Is there a gap in a weighted Motzkin chain?

Each site of an infinite chain has the states |0⟩, |u⟩, |d⟩, and H = Σhᵢ, where hᵢ acts on 2 consecutive sites as P₁ + P₂ + P₃ + P₄, with orthogonal projectors on
P₁: |0u⟩ − 2|u0⟩
P₂: 2|d0⟩ − |0d⟩
P₃: |00⟩ − 3|ud⟩
P₄: |du⟩
Bound Δ, the infimum of the positive spectrum over all finite defects and domain walls between zero-energy states.

All bounds are rounded outwards (lower ones down, upper ones up). The percentage width comes from the printed bounds, as does the percentage after “at least”, which is rounded down.

The moves conserve the count N(u) − N(d). Up to period 3, the repeating patterns on which no term acts are u and d.

Upper bounds. H maps a finite defect in such patterns only to other shapes and positions of it, and any positive level among these is at least Δ (z is the Bloch phase per step, tried at ±1). A search of hundreds of defects for low levels gave these examples:
- …ddd uuu… cannot move. On it H = 1.
- …uuu 0 uuu… only hops, in steps of 1. On it 5H = 5 − 2z − 2z⁻¹. At z = 1 this is 1/5.

On 3 sites, h₁+h₂ splits the strings on which it acts into connected classes:
000 0ud u0d ud0: [[2,−3,0,−3], [−3,11,−4,0], [0,−4,10,−4], [−3,0,−4,17]]/10, characteristic polynomial 2500x⁴ − 10000x³ + 12325x² − 4650x + 81, eigenvalues 0.0183, 0.674, 1.33, 1.98
00u 0u0 u00 uud udu: [[3,−4,0,0,−3], [−4,10,−4,0,0], [0,−4,9,−3,0], [0,0,−3,9,0], [−3,0,0,0,19]]/10, characteristic polynomial (x − 1)(625x⁴ − 2500x³ + 3025x² − 1050x + 36), eigenvalues 0.0384, 0.515, 1, 1.49, …
00d 0d0 udd d00 dud: [[3,−4,−3,0,0], [−4,10,0,−4,0], [−3,0,9,0,0], [0,−4,0,9,−3], [0,0,0,−3,19]]/10, characteristic polynomial (x − 1)(2500x⁴ − 10000x³ + 12100x² − 4200x + 9), eigenvalues 0.00216, 0.595, 1, 1.41, …
0uu u0u uu0 (and 1 more with this spectrum): [[1,−2,0], [−2,5,−2], [0,−2,4]]/5, eigenvalues 0, 3/5, 7/5
0du d0u du0: [[6,−2,0], [−2,5,−2], [0,−2,9]]/5, eigenvalues 3/5, 7/5, 2
duu (and 1 more with this spectrum): 1

A short certificate, checked exactly, is M = 0.09{h₁,h₂} + 0.5{h₂,h₃} + 0.41{h₃,h₄} + 0.1{h₁,h₃} + 0.9{h₂,h₄} + {h₁,h₄} + ΣᵢΣ_P aᵢ(P) Pᵢ ≥ 0, where h = ΣP:
projector | a₁, a₂, a₃, a₄ | 1 − Σa
P₁ | 0.06, 0.3, 0.45, 0.11 | 0.08
P₂ | 0.02, 0.3, 0.5, 0.1 | 0.08
P₃ | 0.25, 0.4, 0.2, 0.07 | 0.08
P₄ | 0.05, 0.05, 0.6, 0.22 | 0.08
The anticommutators have total weight 1 at each distance up to 3, as in H², and farther terms commute and have products ≥ 0. So the translates of M add up to at most H² − 0.08H, and Δ ≥ 0.08.

Lower bounds. Let εₘ be the least nonzero level of m consecutive terms with open ends. Terms more than 1 apart commute, so their products are ≥ 0, and ‖h‖ ≤ 1. Squaring the block and adding its translates, as Knabe did, then gives Δ ≥ (mεₘ − 1)/(m − 1), which no length below makes positive. More flexibly, a semidefinite program makes Σᵢⱼhᵢhⱼ/(m − |i − j|) − γΣhᵢ/m + Y⊗1 − 1⊗Y ≥ 0 on the block, where Y acts on the excited states of m − 1 terms, within each class of strings that they connect. Over all translates Y cancels and only distant products are missing, so H² ≥ γH and Δ ≥ γ.
m | largest matrix | εₘ ≥ | in the class of | unknowns in Y | γ | seconds
2 | 5 | 0.00215 | 00d | 4 | fails (≈ −0.96) | 0.02
3 | 12 | 0.00217 | 00dd | 54 | 0.140 | 0.05
4 | 30 | 0.00215 | 00ddd | 371 | 0.199999 | 0.1
5 | 76 | 0.00214 | 00dddd | – | not run | 0.1
6 | 196 | 0.00214 | 00ddddd | – | not run | 0.1

What mattered at m = 4. Each version of that inequality is limited by a worst block state (uncertified), whose products at distance 0, 1, … add up to about the best γ, in units of its energy. With Y = 0 it has 47, 50, 3, <1% of its energy on successive terms, whereas Y forces equal shares.
version | % of its energy in the leading parts of h | products by distance | γ
Y = 0 | P₃: 49, P₄: 45, P₂: 6 | 1.000, −1.333, 0.005, 0.0002 | none
no products beyond distance 1 | P₂: 65, P₃: 24, P₄: 9, P₁: 2 | 1.0000, −0.9098 | 0.0901
full | P₁: 58, P₂: 42 | 1.000, −0.800, ≈0, ≈0 | 0.199999

So 0.199999 ≤ Δ ≤ 1/5, a width of under 0.001% of the upper bound. The level ε₆ ≤ 0.00215, with 47, 50, 3, <1, ≈0, ≈0% of its energy on successive terms, lies at least 98% below Δ: the ends put it inside the bulk gap.